Moment bounds for a square of two-orbital ions with four electrons

The cluster has eight orbitals and four electrons, with model parameters in eV:
- ions A, B, C and D: orbitals a and b at ε = 0, with a raised by 0.3; U = 1.5, J = 0.3
Each atom has Σ εᵢnᵢ + U Σ nᵢ↑nᵢ↓, plus Kanamori's (U − 5J/2)nᵢnⱼ − 2J Sᵢ·Sⱼ + J(c†ᵢ↑c†ᵢ↓cⱼ↓cⱼ↑ + h.c.) for each pair of its orbitals. The hopping −t Σσ (c†ᵢσ cⱼσ + h.c.) has t = 0.6 for A(a)–B(a), B(a)–C(a), C(a)–D(a) and A(a)–D(a).

E(S) is this finite model's lowest energy with total spin S. Do high-degree operators on single atoms or bilinears between atoms give the better lower bound?

Bounds are rounded outwards (lower ones down, upper ones up, after a tiny safety margin that can shift even round values). Gaps and percentages come from the printed numbers.

Writing n(s) for n electrons with spin s, the interacting atoms have these lowest energies at and near their fillings:
- A, B, C and D: 0(0) at 0; 1(1/2) at 0; 2(0) at 1.376; 2(1) at 0.9

Without hopping, a lowest state has 1(1/2) on A, 1(1/2) on B, 1(1/2) on C and 1(1/2) on D, at 0. With it, numerical eigenvectors give E(0) ≤ −0.9619, E(1) ≤ −0.9636 and E(2) ≤ −0.5057. For certified lower bounds we minimize ⟨H⟩ over symmetric moments that make ⟨X†Y⟩ positive semidefinite for X and Y in one list for the whole cluster, in a state annihilated by Σnᵢ − 4, by the total Sᶻ − S and S⁺, and by operators that lead to an impossible sector. The list always has 1, c, c† and the bilinears within each atom.

One route adds the bilinears between atoms, which gives the D, Q and G conditions. The other makes each interacting atom's density matrix positive, and adds the spin-½ parts of its cubic operators c†cc and quintic ones c†c†ccc, with adjoints, in which just one orbital, a hopping one, appears an odd number of times. For example, with A's orbitals numbered in order, the commutator of c₁↑ with that atom's energy is 0.3c₁↑ + 1.5n₁↓c₁↑ + 0.6n₂↑c₁↑ + 0.9n₂↓c₁↑ − 0.3S⁻₂c₁↓ + 0.3c†₁↓c₂↓c₂↑. Spin dressing adds Sᶻc↑ + S⁻c↓, with an ion's spin and another atom's hopping electron.

constraints | moments for each S | seconds | E(0) ≥ | E(1) ≥ | E(2) ≥ | gap/|E(1)|
atomic density matrices | 30, 53, 53 | 0.3 | −1.801 | −1.801 | −0.901 | 87%
those + cubic | 58, 109, 109 | 0.6 | −1.098 | −1.075 | −0.5297 | 12%
those + cubic + quintic | 118, 229, 229 | 1.0 | −1.0138 | −1.0083 | −0.5297 | 4.6%
DQG | 50, 101, 101 | 0.4 | −1.0377 | −0.9889 | −0.5262 | 2.6%
DQG + atomic density matrices | 53, 106, 106 | 0.4 | −1.0377 | −0.9889 | −0.5262 | 2.6%
both routes | 133, 266, 266 | 1.7 | −1.0022 | −0.9846 | −0.5162 | 2.2%
both + spin dressing | 181, 370, 370 | 4.0 | −0.9849 | −0.9784 | −0.5087 | 1.5%

For the triplet, which hopping takes down to −0.964 eV, the atomic route leaves 1.8 times the gap that DQG does. The trial states put the singlet 1.7 meV above the triplet, but the best bracket on E(0) is 23 meV wide, so the table doesn't prove that order. These are some uncertified optimal moments for S = 1, each rounded on its own, where a hop is Σσ (c†c + h.c.).

mean of | first row | with cubic | DQG | last row | trial state, symmetrized
electrons in A(a) | 0.500 | 0.526 | 0.504 | 0.502 | 0.499
electrons in A(b) | 0.500 | 0.474 | 0.496 | 0.498 | 0.501
spin squared on A | 0.750 | 0.742 | 0.735 | 0.735 | 0.732
hop A(a)–B(a) | 1.000 | 0.913 | 0.906 | 0.908 | 0.916
spin product of A and B | −0.083 | −0.081 | −0.045 | −0.046 | −0.044

Scaling every hopping changes the comparison as follows, leaving out rows with a trial energy above −0.005 eV.

S | factor | E(S) ≤ | with cubic | gap | DQG | gap
0 | 2 | −3.2460 | −3.437 | 5.9% | −3.3134 | 2.1%
0 | 4 | −7.9701 | −8.213 | 3.0% | −8.0195 | 0.62%
1 | 2 | −3.2457 | −3.354 | 3.3% | −3.2610 | 0.47%
1 | 4 | −7.9691 | −8.0608 | 1.2% | −7.9794 | 0.13%
2 | 2 | −1.6757 | −1.7101 | 2.1% | −1.6927 | 1.0%
2 | 4 | −4.0623 | −4.1030 | 1.0% | −4.0725 | 0.25%